Ising model on the stacked triangular lattice, with J₁, J₂, J₃, J₄ and h

The infinite stacked triangular lattice consists of the integer points (x, y, z), with metric R² = x² + xy + y² + 2z². Each site has a spin σ = ±1, and H = Σ J σᵢσⱼ − Σ h σᵢ, counting each pair once, with couplings labelled by symmetry class.

class | R² | example | pairs per site
1 | 1 | (0,0,0) to (1,0,0) | 3
2 | 2 | (0,0,0) to (0,0,1) | 1
3 | 3 | (0,0,0) to (1,0,1), Δz = ±1 | 6
4 | 4 | (0,0,0) to (2,0,0) | 3

Bound the ground-state energy per site, E₀, for (J₁, J₂, J₃, J₄, h) = (4, −1, 1, 1, 5), (5, −1, 1, −1, 1), (10, 2, 1, 1, 1), (3, 1, 1, 1, 35), (12, −3, −4, −2, 30) and (3, 2, 2, −3, 14).

With spatial averages M = ⟨σ⟩ and C = ⟨σᵢσⱼ⟩, the energy per site is E = 3J₁C₁ + J₂C₂ + 6J₃C₃ + 3J₄C₄ − hM. An inequality that holds in every state of a small cluster can be averaged over all the cluster's symmetry images. That makes it a linear constraint on these moments in any configuration, periodic or not. Below, a, b, c, … are the values on a cluster's sites, in order, and brackets give the classes of their pairs. Each step adds a constraint that the last optimum violates, and minimizes E again. The steps were picked from a wider search, with the final certificate known.

For (4, −1, 1, 1, 5), E = −5M + 12C₁ − C₂ + 6C₃ + 3C₄. Term by term, E ≥ −27 at the moments (M, C₁, C₂, C₃, C₄) = (1, −1, 1, −1, −1).
On the pair a (0,0,0), b (1,0,1) [in class 3], L₁ = ⟨(1−a)(1−b)⟩ = 1 − 2M + C₃ ≥ 0. It was −2 at the last optimum; now linear programming gives E ≥ −22 at (0, −1, 1, −1, −1).
On the equilateral triangle a (0,0,0), b (1,0,0), c (0,1,0) [all pairs in class 1], ⟨(a+b+c)²⟩ = 3 + 6C₁ ≥ 1, as the sum is odd, so L₂ = 1 + 3C₁ ≥ 0. It was −2; now E ≥ −14 at (0, −1/3, 1, −1, −1).
On (0,0,0), (0,1,0), (1,0,1) [ab in class 1; ac, bc in 3], (a+b+c)² ≥ 1 gives L₃ = 1 + C₁ + 2C₃ ≥ 0. It was −4/3; now E ≥ −35/3 at (1/3, −1/3, 1, −1/3, −1).
On (0,0,0), (2,0,0) [in class 4], L₄ = ⟨(1−a)(1−b)⟩ = 1 − 2M + C₄ ≥ 0. It was −2/3; now E ≥ −10 at (0, −1/3, 1, −1/3, −1).
On (0,0,0), (2,0,0), (0,2,0) [all pairs in class 4], (a+b+c)² ≥ 1 gives L₅ = 1 + 3C₄ ≥ 0. It was −2; now E ≥ −29/3 at (1/3, −1/3, 1, −1/3, −1/3).
The certificate is E + 29/3 = (5/2)L₁ + (41/12)L₂ + (7/4)L₃ + L₅ + (1 − C₂), in which no term is negative. From above, a search of periodic cells suggests σ = −1 only where x − y ≡ 0 mod 3 (3-site cell). Per cell 6 of 9, 0 of 3, 12 of 18 and 6 of 9 pairs are antiparallel, which matches the optimum, so E₀ = −29/3.
Relative to the ordering energy (a uniformly random configuration’s energy minus this one’s), 29/3, the gap went 179%, 128%, 45%, 21%, 3.4%, 0, and dropping one constraint reopens it to 62% (L₂), 24% (L₃) or 3.4% (L₅). Dropping just L₁ costs nothing. For general couplings the multipliers are h/2 on L₁, (12J₁ − 12J₃ + h)/12 on L₂, (12J₃ − h)/4 on L₃, J₄ on L₅ and −J₂ on (1 − C₂). Varying h alone, the proof holds for 0 ≤ h ≤ 12.

For (5, −1, 1, −1, 1), E = −M + 15C₁ − C₂ + 6C₃ − 3C₄. With L₁ to L₅, E ≥ −34/3 at (1/3, −1/3, 1, −1/3, 1).
On a (1,−1,0), b (0,0,0), c (1,0,0), d (2,0,0), e (0,1,0) [ab, ac, bc, be, cd, ce in 1; ad, ae, de in a further class 3′, with R² = 3; bd in 4], ⟨(2a+3b+2c−d+2e−1)²⟩ = 23 − 16M + 48C₁ − 6C₄ ≥ 1, so L₆ = 11 − 8M + 24C₁ − 3C₄ ≥ 0. It was −8/3; now E ≥ −11 at (0, −1/3, 1, −1/3, 1).
The certificate is E + 11 = 3L₂ + 3L₃ + (1/8)L₆ + (1 − C₂) + (21/8)(1 − C₄). Take σ = −1 only where y ≡ 0 mod 2 (2-site cell). Per cell 4 of 6, 0 of 2, 8 of 12 and 0 of 6 pairs are antiparallel, which matches the optimum, so E₀ = −11.
Relative to the ordering energy, 11, the gap went 3.0%, 0, and dropping one constraint reopens it to 27% (L₂), 36% (L₃) or 3.0% (L₆). The simpler choice of σ = +1 everywhere has moments (1, 1, 1, 1, 1), so the certificate's nonzero terms are L₂ = 4, L₃ = 4 and L₆ = 24, and it lies 3·4 + 3·4 + (1/8)·24 = 27 above the lower bound.

For (10, 2, 1, 1, 1), E = −M + 30C₁ + 2C₂ + 6C₃ + 3C₄. With L₁ to L₆, E ≥ −46/3 at (1/3, −1/3, −1, −1/3, −1/3).
On (0,0,0), (0,0,1) [in class 2], L₇ = ⟨(1−a)(1−b)⟩ = 1 − 2M + C₂ ≥ 0. It was −2/3; now E ≥ −15 at (0, −1/3, −1, −1/3, −1/3).
On (0,0,0), (1,0,0), (0,0,1) [ab in 1; ac in 2; bc in 3], (a+b+c)² ≥ 1 gives L₈ = 1 + C₁ + C₂ + C₃ ≥ 0. It was −2/3; now E ≥ −14 at (1/3, −1/3, −1/3, −1/3, −1/3).
On a (0,0,0), b (1,0,0), c (0,1,0), d (0,0,1), e (1,0,1) [ab, ac, bc, de in 1; ad, be in 2; ae, bd, cd, ce in 3], ⟨(a+b+c+d+e)²⟩ = 5 + 8C₁ + 4C₂ + 8C₃ ≥ 1, so L₉ = 1 + 2C₁ + C₂ + 2C₃ ≥ 0. It was −2/3; now E ≥ −38/3 at (1/3, −1/3, 1/3, −1/3, −1/3).
On a (0,0,0), b (1,0,0), c (0,1,0), d (0,0,1), e (1,0,1), f (0,1,1) [ab, ac, bc, de, df, ef in 1; ad, be, cf in 2; ae, af, bd, bf, cd, ce in 3], ⟨(a+b+c+d+e+f−1)²⟩ = 7 − 12M + 12C₁ + 6C₂ + 12C₃ ≥ 1, so L₁₀ = 1 − 2M + 2C₁ + C₂ + 2C₃ ≥ 0. It was −2/3; now E ≥ −37/3 at (0, −1/3, 1/3, −1/3, −1/3).
The certificate is E + 37/3 = (25/3)L₂ + L₃ + L₅ + (3/2)L₉ + (1/2)L₁₀. Take σ = −1 only where 2x − 2y + 3z ≡ 0, 1, 3 mod 6 (6-site cell). Per cell 12 of 18, 2 of 6, 24 of 36 and 12 of 18 pairs are antiparallel, which matches the optimum, so E₀ = −37/3.
Relative to the ordering energy, 37/3, the gap went 24%, 22%, 14%, 2.7%, 0, and dropping one constraint reopens it to 93% (L₂), 5.4% (L₃), 16% (L₅), 8.1% (L₉) or 2.7% (L₁₀). For general couplings the multipliers are (3J₁ − J₂ − 3J₃)/3 on L₂, 3J₃ − J₂ on L₃, J₄ on L₅, (2J₂ − h)/2 on L₉ and h/2 on L₁₀. Varying h alone, the proof holds for 0 ≤ h ≤ 4. Above 4 the structure is beaten by σ = −1 only where x − y ≡ 0 mod 3 (3-site cell), with moments (1/3, −1/3, 1, −1/3, −1/3).

For (3, 1, 1, 1, 35), E = −35M + 9C₁ + C₂ + 6C₃ + 3C₄. With L₁ to L₁₀, E ≥ −25 at (1, 0, 1, 1, 1).
On (0,0,0), (1,0,0) [in class 1], L₁₁ = ⟨(1−a)(1−b)⟩ = 1 − 2M + C₁ ≥ 0. It was −1; now E ≥ −35/2 at (1/2, 0, 0, 0, 0).
On the sites of L₉, ⟨(a+b+c+d+e−2)²⟩ = 9 − 20M + 8C₁ + 4C₂ + 8C₃ ≥ 1, so L₁₂ = 2 − 5M + 2C₁ + C₂ + 2C₃ ≥ 0. It was −1/2; now E ≥ −86/5 at (3/5, 1/5, 1/5, 1/5, 1/5).
On the sites of L₁₀, ⟨(a+b+c+d+e+f−3)²⟩ = 15 − 36M + 12C₁ + 6C₂ + 12C₃ ≥ 1, so L₁₃ = 7 − 18M + 6C₁ + 3C₂ + 6C₃ ≥ 0. It was −4/5; now E ≥ −17 at (2/3, 1/3, 1/3, 1/3, 1/3).
The certificate is E + 17 = (9/2)L₁ + 3L₄ + (1/4)L₇ + (15/2)L₁₁ + (1/4)L₁₃. Take σ = −1 only where 2x − 2y + 3z ≡ 0 mod 6 (6-site cell). Per cell 6 of 18, 2 of 6, 12 of 36 and 6 of 18 pairs are antiparallel, which matches the optimum, so E₀ = −17.
Relative to the ordering energy, 17, the gap went 47%, 2.9%, 1.2%, 0, and dropping one constraint reopens it to 18% (L₁), 18% (L₄), 2.0% (L₇), 29% (L₁₁) or 1.2% (L₁₃). As C₁ = 1/3 − L₁ − (1/2)L₇ + (1/6)L₁₃, any configuration within ε of E₀ has 1/3 − 2ε ≤ C₁ ≤ 1/3 + (2/3)ε.

For (12, −3, −4, −2, 30), E = −30M + 36C₁ − 3C₂ − 24C₃ − 6C₄. With L₁ to L₁₃, E ≥ −261/5 at (2/5, −1/5, 1, 1, 1).
On the sites of L₃, (a+b−c)² ≥ 1 gives L₁₄ = 1 + C₁ − 2C₃ ≥ 0. It was −6/5; now E ≥ −189/5 at (2/5, −1/5, 1, 2/5, 1).
On the sites of L₈, (a+b−c)² ≥ 1 gives L₁₅ = 1 + C₁ − C₂ − C₃ ≥ 0. It was −3/5; now E ≥ −36 at (2/5, −1/5, 2/5, 2/5, 1).
On the tetrahedron a (0,0,0), b (1,0,0), c (0,1,0), d (0,0,1) [ab, ac, bc in 1; ad in 2; bd, cd in 3], ⟨(a+b+c−d−1)²⟩ = 5 − 4M + 6C₁ − 2C₂ − 4C₃ ≥ 1, so L₁₆ = 2 − 2M + 3C₁ − C₂ − 2C₃ ≥ 0. It was −3/5; now E ≥ −171/5 at (2/5, −1/5, −1/5, 2/5, 1).
On the sites of L₆, ⟨(2a+3b+2c−d+2e−3)²⟩ = 31 − 48M + 48C₁ − 6C₄ ≥ 1, so L₁₇ = 5 − 8M + 8C₁ − C₄ ≥ 0. It was −4/5; now E ≥ −33 at (1/2, 0, 0, 1/2, 1).
On a (2,−1,0), b (0,0,0), c (1,0,0), d (0,1,0), e (1,1,0), f (0,0,1), g (1,0,1), k (1,1,1) [ac, bc, bd, cd, ce, de, fg, gk in 1; bf, cg, ek in 2; ag, bg, cf, ck, df, dg, dk, eg in 3; ab, ae, be, fk in 3′; ad in 4; af, ak, bk, ef in a further class 5, with R² = 5], ⟨(b+c+2d+e−a−f−g−k)²⟩ = 11 + 18C₁ − 6C₂ − 18C₃ − 4C₄ ≥ 1, so L₁₈ = 5 + 9C₁ − 3C₂ − 9C₃ − 2C₄ ≥ 0. It was −3/2; now E ≥ −29 at (1/2, 0, 0, 1/3, 1).
The certificate is E + 29 = 5L₇ + 8L₁₁ + (1/2)L₁₇ + (8/3)L₁₈ + (1/6)(1 − C₄). Take σ = −1 only at (0,0,0), with periods (1,0,1), (1,0,−1), (0,2,0) (4-site cell). Per cell 6 of 12, 2 of 4, 8 of 24 and 0 of 12 pairs are antiparallel, which matches the optimum, so E₀ = −29.
Relative to the ordering energy, 29, the gap went 80%, 30%, 24%, 18%, 14%, 0, and dropping one constraint reopens it to 6.9% (L₇), 3.4% (L₁₁) or 14% (L₁₈). Dropping just L₁₇ costs nothing. The simpler choice of σ = −1 only where x − y − z ≡ 0 mod 3 (3-site cell) has moments (1/3, −1/3, −1/3, 1/3, −1/3), so the certificate's nonzero terms are L₁₈ = 2/3 and 1 − C₄ = 4/3, and it lies (8/3)·(2/3) + (1/6)·(4/3) = 2 above the lower bound.

For (3, 2, 2, −3, 14), E = −14M + 9C₁ + 2C₂ + 12C₃ − 9C₄. With L₁ to L₁₈, E ≥ −91/5 at (3/10, −1/5, 4/5, −2/5, 1).
On the sites of L₁₈, ⟨(b+c+2d+e+f+g+k−a−2)²⟩ = 15 − 28M + 18C₁ + 6C₂ + 18C₃ − 4C₄ ≥ 1, so L₁₉ = 7 − 14M + 9C₁ + 3C₂ + 9C₃ − 2C₄ ≥ 0. It was −11/5; now E ≥ −33/2 at (1/4, 0, 1, −1/2, 1).
On a (0,0,0), b (2,0,0), c (0,1,0), d (1,0,1), e (1,1,1), add these lines, whose means follow the arrows:
  −(b + c + d + e) → −4M
  ac + de → 2C₁
  bd + be + cd + ce → 4C₃
  −ab → −C₄
Over 2⁵ states the least sum is −3, so L₂₀ = 3 − 4M + 2C₁ + 4C₃ − C₄ ≥ 0. It was −1; now E ≥ −46/3 at (0, −1/3, 1/3, −1/3, 1).
On a (0,0,0), b (1,0,0), c (2,0,0), d (0,1,0), e (1,1,0), f (0,0,1), g (1,0,1), k (0,1,1), l (1,1,1), add:
  −(a + b + d + e + f + g + k + l) → −8M
  2ad + ab + bd + be + ce + de + fg + fk + gk + gl + kl → 12C₁
  af + bg + dk + el → 4C₂
  2ak + ag + bf + bk + bl + cl + df + dg + dl + eg + ek → 12C₃
  −4ac → −4C₄
  fl − cd → 0, in class 3′
  ef − ck → 0, in class 5
Over 2⁹ states the least sum is −8, so L₂₁ = 2 − 2M + 3C₁ + C₂ + 3C₃ − C₄ ≥ 0. It was −2/3; now E ≥ −15 at (1/4, −1/4, 5/8, −1/8, 1).
The certificate is E + 15 = (1/2)L₁₉ + (3/2)L₂₀ + (1/2)L₂₁ + 6(1 − C₄). Take σ = −1 only at (0,0,0), (0,1,0), (0,0,1), with periods (2,0,0), (0,2,0), (0,0,2) (8-site cell). Per cell 14 of 24, 2 of 8, 28 of 48 and 0 of 24 pairs are antiparallel, and the moments are (1/4, −1/6, 1/2, −1/6, 1), so E₀ = −15.
Relative to the ordering energy, 15, the gap went 21%, 10%, 2.2%, 0, and dropping one constraint reopens it to 3.4% (L₁₉), 10% (L₂₀) or 2.2% (L₂₁). The simpler choice of σ = −1 only where z ≡ 0 mod 2 (2-site cell) has moments (0, 1, −1, −1, 1), so the certificate's nonzero term is L₁₉ = 2, and it lies (1/2)·2 = 1 above the lower bound.

The searches whose results were kept took 1 s.